Quenched free energy of a disordered hard-core gas with second-neighbour attraction

No two neighbouring sites of an infinite chain may both be occupied. A step adds a site, with weight u if occupied, times x if it and the site two back both are. Steps are independently of type A with (x, u) = (3, 3) or B with (x, u) = (2, 1), equally likely. Bound γ = lim ⟨ln Z⟩/N = −βf per step.

Bounds are rounded outwards (lower ones down, upper ones up), and the gaps between them come from the printed numbers.

The state is the last two sites, 00, 01 or 10. From the old state (row) to the new (column), the transfer matrices are A = [1 3 0; 0 0 1; 1 9 0] and B = [1 1 0; 0 0 1; 1 2 0].

By Jensen, averaging Z itself bounds γ from above: (1/2)A + (1/2)B = [2 4 0; 0 0 2; 2 11 0]/2 has the characteristic polynomial 2λ³ − 2λ² − 11λ + 7 and top eigenvalue 2.5983, so γ ≤ 0.9549. Multiplying each type's matrix by some c > 0 only adds ⟨ln c⟩ to γ, but can improve this annealed bound (Morita). Annealing shifts the types' frequencies to 0.633 and 0.367, and c = (4, 7) counters that. It gives [11 19 0; 0 0 11; 11 50 0]/2, with eigenvalue 13.2186, and subtracting (1/2) ln 4 + (1/2) ln 7 leaves γ ≤ 0.9156. Such weights on runs of 2, 3 and 4 steps give 0.9126, 0.9105 and 0.9095. From below, ln Z is convex in the entries' logarithms, so each entry may be replaced by its geometric mean: [1 1.732 0; 0 0 1; 1 4.243 0] has eigenvalue 2.3506, and γ ≥ 0.8546.

End the product of matrices with the column e = (3, 1, 3), which doesn't change γ. A step M after the k steps W multiplies Z by a weighted mean of the ratios of WMe's components to We's, whatever came earlier. So the mean logarithms of the least and greatest ratio bound γ.
k = 0: Ae = (6, 3, 12): 2 to 4; Be = (4, 3, 5): 4/3 to 3. So (1/2) ln 2 + (1/2) ln(4/3) ≤ γ ≤ (1/2) ln 4 + (1/2) ln 3, or 0.490 ≤ γ ≤ 1.243.
k = 1: AAe = (15, 12, 33): 5/2 to 4; ABe = (13, 5, 31): 5/3 to 31/12; BAe = (9, 12, 12): 9/4 to 4; BBe = (7, 5, 10): 5/3 to 2. So (1/4) ln(5/2) + (1/2) ln(5/3) + (1/4) ln(9/4) ≤ γ ≤ (1/2) ln 4 + (1/4) ln(31/12) + (1/4) ln 2, or 0.687 ≤ γ ≤ 1.104.
k = 2: AAAe = (51, 33, 123): 11/4 to 41/11; AABe = (28, 31, 58): 58/33 to 31/12; ABAe = (45, 12, 117): 12/5 to 117/31; ABBe = (22, 10, 52): 52/31 to 2; BAAe = (27, 33, 39): 11/4 to 13/4; BABe = (18, 31, 23): 23/12 to 31/12; BBAe = (21, 12, 33): 12/5 to 33/10; BBBe = (12, 10, 17): 17/10 to 2. So 0.754 ≤ γ ≤ 1.038.
k = 3: AAAAe = (150, 123, 348): 116/41 to 41/11; AAABe = (121, 58, 307): 58/33 to 307/123; AABAe = (81, 117, 153): 153/58 to 117/31; AABBe = (52, 52, 112): 52/31 to 56/29; ABAAe = (126, 39, 324): 36/13 to 13/4; ABABe = (111, 23, 297): 23/12 to 33/13; ABBAe = (57, 33, 129): 129/52 to 33/10; ABBBe = (42, 17, 102): 17/10 to 51/26; BAAAe = (84, 123, 117): 3 to 41/11; BAABe = (59, 58, 90): 58/33 to 30/13; BABAe = (57, 117, 69): 3 to 117/31; BABBe = (32, 52, 42): 52/31 to 42/23; BBAAe = (60, 39, 93): 31/11 to 13/4; BBABe = (49, 23, 80): 23/12 to 80/33; BBBAe = (33, 33, 45): 45/17 to 33/10; BBBBe = (22, 17, 32): 17/10 to 32/17. So 0.791 ≤ γ ≤ 1.011.

Gaps are relative to the plain annealed bound's excess over the last row's midpoint, 0.0469.
k | sequences | γ ≥ | γ ≤ | gap | time
3 | 16 | 0.791 | 1.011 | 469% | <0.01 s
4 | 32 | 0.818 | 0.986 | 358% | <0.01 s
5 | 64 | 0.842 | 0.970 | 273% | <0.01 s
6 | 128 | 0.857 | 0.955 | 209% | <0.01 s
7 | 256 | 0.871 | 0.945 | 158% | <0.01 s
8 | 512 | 0.879 | 0.936 | 122% | <0.01 s
10 | 2,048 | 0.891 | 0.924 | 70% | 0.02 s
12 | 8,192 | 0.898 | 0.918 | 43% | 0.05 s
14 | 32,768 | 0.902 | 0.914 | 26% | 0.2 s
16 | 131,072 | 0.9048 | 0.9111 | 13% | 0.8 s
18 | 524,288 | 0.9062 | 0.9098 | 7.7% | 3 s

The periodic chain AB = [1 1 3; 1 2 0; 1 1 9] grows at 1.1210 per step, above γ. Long pure stretches, with eigenvalues 3.2176 and 1.8019, give 0.8787, below γ.